Ising model on the Shastry–Sutherland lattice, with J₁, J₂, J₃ and Y

The infinite Shastry–Sutherland lattice has sites (1,−2), (−2,−1), (2,1), (−1,2), repeated with periods (6,0) and (0,6), with metric R² = x² + y². Each site has a spin σ = ±1, and H = Σ J σᵢσⱼ + Σ Y σᵢσⱼσₖσₗ, counting each pair once, with couplings labelled by symmetry class. Y acts on every image of the rhombus (1,−2), (4,−1), (2,1), (5,2) (1/2 per site).

class | R² | example | pairs per site
1 | 8 | (4,−1) to (2,1) | 1/2
2 | 10 | (2,1) to (−1,2) | 2
3 | 20 | (−2,−1) to (2,1) | 1

Bound the ground-state energy per site, E₀, for (J₁, J₂, J₃, Y) = (6, −4, 1, 1), (20, 12, 3, 4), (4, 3, 1, 1), (3, −2, 1, 1) and (−4, 3, 3, 1).

With spatial averages C = ⟨σᵢσⱼ⟩ and U = ⟨σᵢσⱼσₖσₗ⟩, the energy per site is E = (1/2)J₁C₁ + 2J₂C₂ + J₃C₃ + (1/2)YU. An inequality that holds in every state of a small cluster can be averaged over all the cluster's symmetry images. That makes it a linear constraint on these moments in any configuration, periodic or not. Below, a, b, c, … are the values on a cluster's sites, in order, and brackets give the classes of their pairs. Each step adds a constraint that the last optimum violates, and minimizes E again. The steps were picked from a wider search, with the final certificate known.

For (6, −4, 1, 1), E = 3C₁ − 8C₂ + C₃ + (1/2)U. Term by term, E ≥ −25/2 at the moments (C₁, C₂, C₃, U) = (−1, 1, −1, −1).
On the triangle a (2,1), b (−1,2), c (1,4) [bc in class 1; ab, ac in 2], ⟨(b+c−a)²⟩ = 3 + 2C₁ − 4C₂ ≥ 1, as the sum is odd, so L₁ = 1 + C₁ − 2C₂ ≥ 0. It was −2 at the last optimum; now linear programming gives E ≥ −13/2 at (1, 1, −1, −1).
On the right triangle a (1,−2), b (2,1), c (−1,2) [ab, bc in 2; ac in 3], (a−b+c)² ≥ 1 gives L₂ = 1 − 2C₂ + C₃ ≥ 0. It was −2; now E ≥ −9/2 at (−1, 0, −1, −1).
On a (1,−2), b (4,−1), c (2,1), d (−1,2), e (5,2), f (1,4), add these lines, whose means follow the arrows:
  bc + df → 2C₁
  −(ab + ac + be + ce) → −4C₂
  ad + ef → 2C₃
  abce → U
Over 2⁶ states the least sum is −3, so L₃ = 3 + 2C₁ − 4C₂ + 2C₃ + U ≥ 0. It was −2, but (0, 1/2, 0, −1) still reaches −9/2.
On the rhombus a (1,−2), b (4,−1), c (2,1), d (5,2), add:
  −(ab + ac + bd + cd) → −4C₂
  2abcd → 2U
Over 2⁴ states the least sum is −2, so L₄ = 1 − 2C₂ + U ≥ 0. It was −1; now E ≥ −25/6 at (−1/3, 1/3, −1/3, −1/3).
On a (1,−2), b (−2,−1), c (4,−1), d (2,1), e (−1,2), f (5,2), g (1,4), add:
  3eg + 2cd → 5C₁
  −2(ab + ac + be + cf + de + df + dg) − 4ad → −18C₂
  2(ae + bd + fg) → 6C₃
  ce + cg − 2bg → 0, in a further class 5, with R² = 34
  2acdf → 2U
Over 2⁷ states the least sum is −9, so L₅ = 9 + 5C₁ − 18C₂ + 6C₃ + 2U ≥ 0. It was −4/3; now E ≥ −4 at (0, 1/2, 0, 0).
The certificate is E + 4 = (19/8)L₁ + (1/4)L₂ + (1/4)L₄ + (1/8)L₅, in which no term is negative. From above, a search of periodic cells suggests σ = −1 only where 3x + y ≡ 1, 3 mod 8 (16-site cell). Per cell 4 of 8, 8 of 32 and 8 of 16 pairs are antiparallel, which matches the optimum, so E₀ = −4.
Relative to the ordering energy (a uniformly random configuration’s energy minus this one’s), 4, the gap went 213%, 63%, 13%, 13%, 4.2%, 0, and dropping one constraint reopens it to 71% (L₁), 4.2% (L₂), 13% (L₄) or 4.2% (L₅). For general couplings the multipliers are (−J₁ − 10J₂ − 10J₃ − 5Y)/8 on L₁, (−3J₁ − 6J₂ − 2J₃ − 3Y)/4 on L₂, (Y − J₁ − 2J₂ − 2J₃)/4 on L₄ and (J₁ + 2J₂ + 2J₃ + Y)/8 on L₅. Varying J₂ alone, the proof holds for −9/2 ≤ J₂ ≤ −23/6. Below −9/2 the structure is beaten by σ = +1 everywhere, with moments (1, 1, 1, 1). Above −23/6 it is beaten by σ = +1 only where 4x + 3y ≡ 1, 5, 8, 10, 14, 16, 19, 23 mod 30 (20-site cell), with moments (−3/5, 1/5, −1/5, −3/5).

For (20, 12, 3, 4), E = 10C₁ + 24C₂ + 3C₃ + 2U. With L₁ to L₅, E ≥ −39 at (−1, −1, −1, −1).
On the sites of L₁, (a+b+c)² ≥ 1 gives L₆ = 1 + C₁ + 2C₂ ≥ 0. It was −2; now E ≥ −19 at (1, −1, −1, −1).
On the sites of L₂, (a+b+c)² ≥ 1 gives L₇ = 1 + 2C₂ + C₃ ≥ 0. It was −2; now E ≥ −44/3 at (−2/3, −1/6, −2/3, −1).
On the sites of L₃, add:
  bc + df → 2C₁
  ab + ac + be + ce → 4C₂
  ad + ef → 2C₃
  abce → U
Over 2⁶ states the least sum is −3, so L₈ = 3 + 2C₁ + 4C₂ + 2C₃ + U ≥ 0. It was −4/3; now E ≥ −14 at (0, −1/2, 0, −1).
On the sites of L₄, add:
  ab + ac + bd + cd → 4C₂
  2abcd → 2U
Over 2⁴ states the least sum is −2, so L₉ = 1 + 2C₂ + U ≥ 0. It was −1; now E ≥ −13 at (−1/3, −1/3, −1/3, −1/3).
On the sites of L₅, add:
  3eg + 2cd → 5C₁
  4ad + 2(ab + ac + be + cf + de + df + dg) → 18C₂
  2(ae + bd + fg) → 6C₃
  2bg − (ce + cg) → 0, in class 5
  2acdf → 2U
Over 2⁷ states the least sum is −9, so L₁₀ = 9 + 5C₁ + 18C₂ + 6C₃ + 2U ≥ 0. It was −4/3; now E ≥ −63/5 at (−3/5, −1/5, −1/5, −3/5).
The certificate is E + 63/5 = (73/10)L₆ + (3/5)L₈ + (4/5)L₉ + (3/10)L₁₀. Take σ = −1 only where 4x + 3y ≡ 1, 2, 4, 5, 7, 8, 10, 11, 19, 23 mod 30 (20-site cell). Per cell 8 of 10, 24 of 40 and 12 of 20 pairs are antiparallel, which matches the optimum, so E₀ = −63/5.
Relative to the ordering energy, 63/5, the gap went 210%, 51%, 16%, 11%, 3.2%, 0, and dropping one constraint reopens it to 67% (L₆), 2.2% (L₈), 3.2% (L₉) or 3.2% (L₁₀). The simpler choice of σ = −1 only where y ≡ 0, 3 mod 4 (8-site cell) has moments (−1, 0, 0, −1), so the certificate's nonzero term is L₁₀ = 2, and it lies (3/10)·2 = 3/5 above the lower bound.

For (4, 3, 1, 1), E = 2C₁ + 6C₂ + C₃ + (1/2)U. With L₁ to L₁₀, E ≥ −3 at (0, −1/2, 0, 0).
The certificate is E + 3 = (11/8)L₆ + (1/4)L₇ + (1/4)L₉ + (1/8)L₁₀. Take σ = −1 only where x − y ≡ 1, 3 mod 8 (16-site cell). Per cell 4 of 8, 24 of 32 and 8 of 16 pairs are antiparallel, which matches the optimum, so E₀ = −3.
Relative to the ordering energy, 3, dropping one constraint reopens the gap to 50% (L₆), 5.6% (L₇), 17% (L₉) or 5.6% (L₁₀). As C₁ = −(1/4)L₆ − (3/2)L₇ − (1/2)L₉ + (1/4)L₁₀, any configuration within ε of E₀ has −6ε ≤ C₁ ≤ 2ε.

For (3, −2, 1, 1), E = (3/2)C₁ − 4C₂ + C₃ + (1/2)U. With L₁ to L₁₀, E ≥ −11/5 at (−3/5, 1/5, −1/5, −3/5).
The certificate is E + 11/5 = (3/5)L₁ + (1/5)L₃ + (1/10)L₄ + (1/10)L₅. Take σ = +1 only where 4x + 3y ≡ 1, 5, 8, 10, 14, 16, 19, 23 mod 30 (20-site cell). Per cell 8 of 10, 16 of 40 and 12 of 20 pairs are antiparallel, which matches the optimum, so E₀ = −11/5.
Relative to the ordering energy, 11/5, dropping one constraint reopens the gap to 23% (L₁), 4.3% (L₃), 2.3% (L₄) or 6.1% (L₅). For general couplings the multipliers are (4J₁ − 2J₂ − 9J₃ − Y)/10 on L₁, (3J₁ + 6J₂ + 2J₃ + 3Y)/10 on L₃, (4Y − J₁ − 2J₂ − 4J₃)/10 on L₄ and (J₃ − J₁ − 2J₂ − Y)/10 on L₅. Varying Y alone, the proof holds for 3/4 ≤ Y ≤ 2. Below 3/4 the structure is beaten by σ = −1 only where y ≡ 1 mod 3 (4-site cell), with moments (−1, 0, −1, 1). Above 2 it is beaten by σ = −1 only where y ≡ 0, 3 mod 4 (8-site cell), with moments (−1, 0, 0, −1).

For (−4, 3, 3, 1), E = −2C₁ + 6C₂ + 3C₃ + (1/2)U. With L₁ to L₁₀, E ≥ −11/2 at (1, 0, −1, −1).
On the sites of L₃, add:
  −(bc + df) → −2C₁
  ad + ef → 2C₃
  abce → U
Over 2⁶ states the least sum is −3, so L₁₁ = 3 − 2C₁ + 2C₃ + U ≥ 0. It was −2; now E ≥ −31/6 at (1, −1/3, −1/3, −1/3).
On a (1,−2), b (−2,−1), c (2,1), d (−1,2), e (5,2), f (1,4), g (−2,5), k (4,5), add:
  −10df → −10C₁
  2(ab + ac + bd + ce + ek + fk) + cd + cf + dg + fg → 16C₂
  4(ad + ef) + 2(bc + ck) → 12C₃
  2ae − 2cg → 0, in a further class 4, with R² = 32
  2(bg + gk) − 2(af + de) → 0, in a further class 6, with R² = 36
  4cdfg → 4U
Over 2⁸ states the least sum is −18, so L₁₂ = 9 − 5C₁ + 8C₂ + 6C₃ + 2U ≥ 0. It was −4/3; now E ≥ −5 at (1, −1/2, 0, 0).
The certificate is E + 5 = (9/4)L₇ + (1/4)L₉ + (1/8)L₁₂ + (11/8)(1 − C₁). Take σ = −1 only where x − y ≡ 1, 5, 7, 11, 15, 21 mod 24 (16-site cell). Per cell 0 of 8, 24 of 32 and 8 of 16 pairs are antiparallel, which matches the optimum, so E₀ = −5.
Relative to the ordering energy, 5, the gap went 10%, 3.3%, 0, and dropping one constraint reopens it to 30% (L₇), 10% (L₉) or 3.3% (L₁₂). As C₃ = −(1/2)L₇ − (1/2)L₉ + (1/4)L₁₂ − (5/4)(1 − C₁), any configuration within ε of E₀ has −2ε ≤ C₃ ≤ 2ε.

The searches whose results were kept took 0.5 s.